Casimir inequalities for a spin-½ Heisenberg strip with three sites, one square and three pentagons per cell

Each cell n ∈ ℤ has spins aₙ, bₙ and cₙ of length ½ (ħ = 1), and

H = Σₙ [2 (aₙ·bₙ + bₙ·cₙ₊₁ + cₙ·aₙ₊₁ + cₙ·aₙ₊₂) + 3 aₙ·cₙ].

Bound the ground-state energy per cell, e, in exact rationals by adding angular momenta.

Bounds and percentage ranges are rounded outwards (lower ends down, upper ends up), but a fraction's decimal after ≈ is rounded to the nearest. The gap and percentages come from the printed bounds.

Averaged over n, let x = ⟨aₙ·bₙ + bₙ·cₙ₊₁⟩/2, y = ⟨aₙ·cₙ⟩, z = ⟨cₙ·aₙ₊₁⟩ and u = ⟨cₙ·aₙ₊₂⟩, so that e = 4x + 3y + 2z + 2u. A block here is two groups of spins, with one coupling inside each and one between them. The pairs in a group of total length A add up to [A(A + 1) − Σs(s + 1)]/2, and groups of lengths A ≥ B have a scalar product in [−B(A + 1), AB]. A block's lowest level, averaged over its images under the lattice's symmetries, is a linear inequality on the means, and a linear program combines these.

Single bonds give x ≥ −3/4, y ≥ −3/4, z ≥ −3/4 and u ≥ −3/4, so e ≥ −3 − 9/4 − 3/2 − 3/2 = −33/4 = −8.25.

Blocks of three spins:
- b₁·(a₁ + c₂) ≥ −½×(1 + 1), so x ≥ −1/2 (the last optimum had −3/4).
- a₁·(b₁ + c₁) ≥ −½×(1 + 1), so x + y ≥ −1 (was −3/2).
- a₃·(c₁ + b₃) ≥ −½×(1 + 1), so x + u ≥ −1 (was −3/2).
- c₁·(a₁ + a₂) ≥ −½×(1 + 1), so y + z ≥ −1 (was −3/2).
Then e = x + (x + y) + 2(x + u) + 2(y + z) ≥ −1/2 − 1 − 2 − 2 = −11/2 = −5.5. An optimal point is x = −1/2, y = −1/2, z = −1/2, u = −1/2.

Blocks of four spins:
- a₂·(c₁ + b₂ + c₂) ≥ −½×(3/2 + 1), so x + y + z ≥ −5/4 (was −3/2).
- a₃·(c₁ + b₃ + c₃) ≥ −½×(3/2 + 1), so x + y + u ≥ −5/4 (was −3/2).
- a₃·(c₁ + c₂ + b₃) ≥ −½×(3/2 + 1), so x + z + u ≥ −5/4 (was −3/2).
Then e = (1/2)x + (3/2)(x + y + z) + (3/2)(x + y + u) + (1/2)(x + z + u) ≥ −1/4 − 15/8 − 15/8 − 5/8 = −37/8 = −4.625. An optimal point is x = −1/2, y = −3/8, z = −3/8, u = −3/8.

Blocks of five spins:
- a₃·(c₁ + c₂ + b₃ + c₃) ≥ −½×(2 + 1), so x + y + z + u ≥ −3/2 (was −13/8).
Then e = x + (x + y + z) + (x + y + z + u) + (x + y + u) ≥ −1/2 − 5/4 − 3/2 − 5/4 = −9/2 = −4.5. An optimal point is x = −1/2, y = −1/2, z = −1/4, u = −1/4. Such blocks of six gain nothing in x, y, z and u alone.

Bring in the uncoupled p = ⟨bₙ·cₙ + bₙ·aₙ₊₁⟩/2, which must cancel in the end:
- (a₁ + b₁ + c₁)² ≥ 3/4 (spin ½ or more) puts its three pairs' sum at or above (3/4 − 3×3/4)/2, so x + y + p ≥ −3/4.
- With c₁ + a₂ of length 0 or 1, −2 b₁·(c₁ + a₂) + c₁·a₂ is at least 0 − 3/4 = −3/4 or −1 + 1/4 = −3/4, so z − 4p ≥ −3/4.
Then e = x + (7/4)(x + y + z + u) + (1/4)(x + y + u) + (x + y + p) + (1/4)(z − 4p) ≥ −1/2 − 21/8 − 5/16 − 3/4 − 3/16 = −35/8 = −4.375. An optimal point is x = −1/2, y = −3/8, z = −1/4, u = −3/8, p = 1/8.

Bring in the uncoupled q = ⟨bₙ·aₙ₊₂ + cₙ·bₙ₊₁⟩/2, r = ⟨aₙ·aₙ₊₁ + cₙ·cₙ₊₁⟩/2 and t = ⟨aₙ·aₙ₊₂ + cₙ·cₙ₊₂⟩/2, which must cancel in the end:
- With a₃ + c₃ of length 0 or 1, (a₃ + c₃)·(c₁ + b₂ + c₂ + b₃) + 3 a₃·c₃ is at least 0 − 9/4 = −9/4 or −3 + 3/4 = −9/4, so 2x + 3y + z + u + 2p + r + t ≥ −9/4.
- With c₁ + b₂ + c₂ of length ½ or 3/2, 3 a₂·(c₁ + b₂ + c₂) + c₁·b₂ + c₁·c₂ + b₂·c₂ is at least −9/4 − 3/4 = −3 or −15/4 + 3/4 = −3, so 3x + 3y + 3z + p + q + r ≥ −3.
- With c₂ + a₃ of length 0 or 1, (c₂ + a₃)·(b₁ + a₂ + b₃ + c₃) + 3 c₂·a₃ is at least 0 − 9/4 = −9/4 or −3 + 3/4 = −9/4, so 2x + 2y + 3z + 2q + 2r ≥ −9/4.
- With c₂ + a₃ of length 0 or 1, (c₂ + a₃)·(b₁ + c₁ + b₃ + a₄) + 3 c₂·a₃ is at least 0 − 9/4 = −9/4 or −3 + 3/4 = −9/4, so 2x + 3z + 2u + 2q + 2r ≥ −9/4.
- With a₁ + b₁ of length 0 or 1, −2 a₂·(a₁ + b₁) + a₁·b₁ is at least 0 − 3/4 = −3/4 or −1 + 1/4 = −3/4, so x − 2p − 2r ≥ −3/4.
- With a₁ + b₁ of length 0 or 1, −2 a₃·(a₁ + b₁) + a₁·b₁ is at least 0 − 3/4 = −3/4 or −1 + 1/4 = −3/4, so x − 2q − 2t ≥ −3/4.
- With a₁ + a₂ + a₃ of length ½ or 3/2, 3 c₁·(a₁ + a₂ + a₃) + a₁·a₂ + a₁·a₃ + a₂·a₃ is at least −9/4 − 3/4 = −3 or −15/4 + 3/4 = −3, so 3y + 3z + 3u + 2r + t ≥ −3.
Then e = (34/47)(2x + 3y + z + u + 2p + r + t) + (3/47)(3x + 3y + 3z + p + q + r) + (1/94)(2x + 2y + 3z + 2q + 2r) + (26/47)(x + y + u) + (31/94)(2x + 3z + 2u + 2q + 2r) + (71/94)(x − 2p − 2r) + (35/94)(x − 2q − 2t) + (1/47)(3y + 3z + 3u + 2r + t) ≥ −153/94 − 9/47 − 9/376 − 65/94 − 279/376 − 213/376 − 105/376 − 3/47 = −787/188 ≈ −4.1862. An optimal point is x = −73/188, y = −81/188, z = −45/188, u = −81/188, p = 23/188, q = −1/188, r = 11/188, t = 35/188.

All two-group blocks of up to six among nine consecutive spins (ordered a₁, b₁, c₁, a₂, …), with 17 unknowns, give e ≥ −3.8857 from 14 inequalities, a separate certificate that is not printed. The uncoupled p, q, r and t were picked with hindsight, by trying subsets of the means in this program's certificate.

From above, take products of blocks in which two groups at full length are coupled to their least total spin. The projection theorem gives the moments, and a bond between blocks has their product. Periods of 1, 2 and 3 cells were searched.
- Single spins, repeated every cell: point a₁ up and b₁, c₁ down. Then x = (−1/4 + 1/4)/2 = 0, y = −1/4, z = −1/4 and u = −1/4, so e ≤ −7/4 = −1.75.
- Pairs, repeated every two cells: couple a₁ with c₁ to a singlet, so that ⟨a₁·c₁⟩ = −3/4; likewise b₁ with c₂; likewise a₂ with b₂. Then x = (2×0 − 2×3/4)/4 = −3/8, y = (−3/4 + 0)/2 = −3/8, z = 0 and u = 0, so e ≤ −21/8 = −2.625.
- Up to five spins, repeated every two cells: couple a₁ with c₁ to a singlet, so that ⟨a₁·c₁⟩ = −3/4; couple b₁ + a₂ (spin 1) with b₂ + c₂ (spin 1) to a singlet, so that, for example, ⟨b₁·b₂⟩ = −1/2. Then x = (2×0 − 2×1/2)/4 = −1/4, y = (−3/4 − 1/2)/2 = −5/8, z = 0 and u = 0, so e ≤ −23/8 = −2.875.

Numerically, locally translation-invariant density matrices on 11 spins certify e ≥ −3.427 (1 s for the best cluster tried), and a matrix-product state of bond dimension 32 certifies e ≤ −3.282 (1 s). The gap between the rational bounds −3.8857 (from all two-group blocks) and −23/8 is 1.01, about 31% of |e| ≈ 3.282. By the numerical bounds, the rational lower bound's own error is 45 to 60% of that gap.

The matrix-product state has x = −0.3439, y = −0.4807, z = −0.0107, u = −0.2216, p = 0.1619, q = −0.0840, r = −0.0210 and t = 0.1197 (uncertified). Its excess over −787/188 is the sum of each inequality's slack times its multiplier:

inequality | slack | multiplier | product
2x + 3y + z + u + 2p + r + t ≥ −9/4 | 0.3103 | 34/47 | 0.2245
3x + 3y + 3z + p + q + r ≥ −3 | 0.5510 | 3/47 | 0.0352
2x + 2y + 3z + 2q + 2r ≥ −9/4 | 0.3587 | 1/94 | 0.0038
x + y + u ≥ −5/4 | 0.2038 | 26/47 | 0.1127
2x + 3z + 2u + 2q + 2r ≥ −9/4 | 0.8769 | 31/94 | 0.2892
x − 2p − 2r ≥ −3/4 | 0.1243 | 71/94 | 0.0939
x − 2q − 2t ≥ −3/4 | 0.3347 | 35/94 | 0.1246
3y + 3z + 3u + 2r + t ≥ −3 | 0.9387 | 1/47 | 0.0200

These products, from the rounded means, add up to 0.9039.

With coupling J on the x, z and u bonds, e = 2Jx + 3y + Jz + Ju. Leaving out the uncoupled pairs, the inequalities above give:

J | optimal x, y, z, u | e ≥
0 to 3/2 | −1/4, −3/4, −1/4, −1/4 | −9/4 − J
3/2 to 3 | −1/2, −1/2, −1/4, −1/4 | −3/2 − (3/2)J
3 to 12 | −1/2, −1/4, −1/4, −1/2 | −3/4 − (7/4)J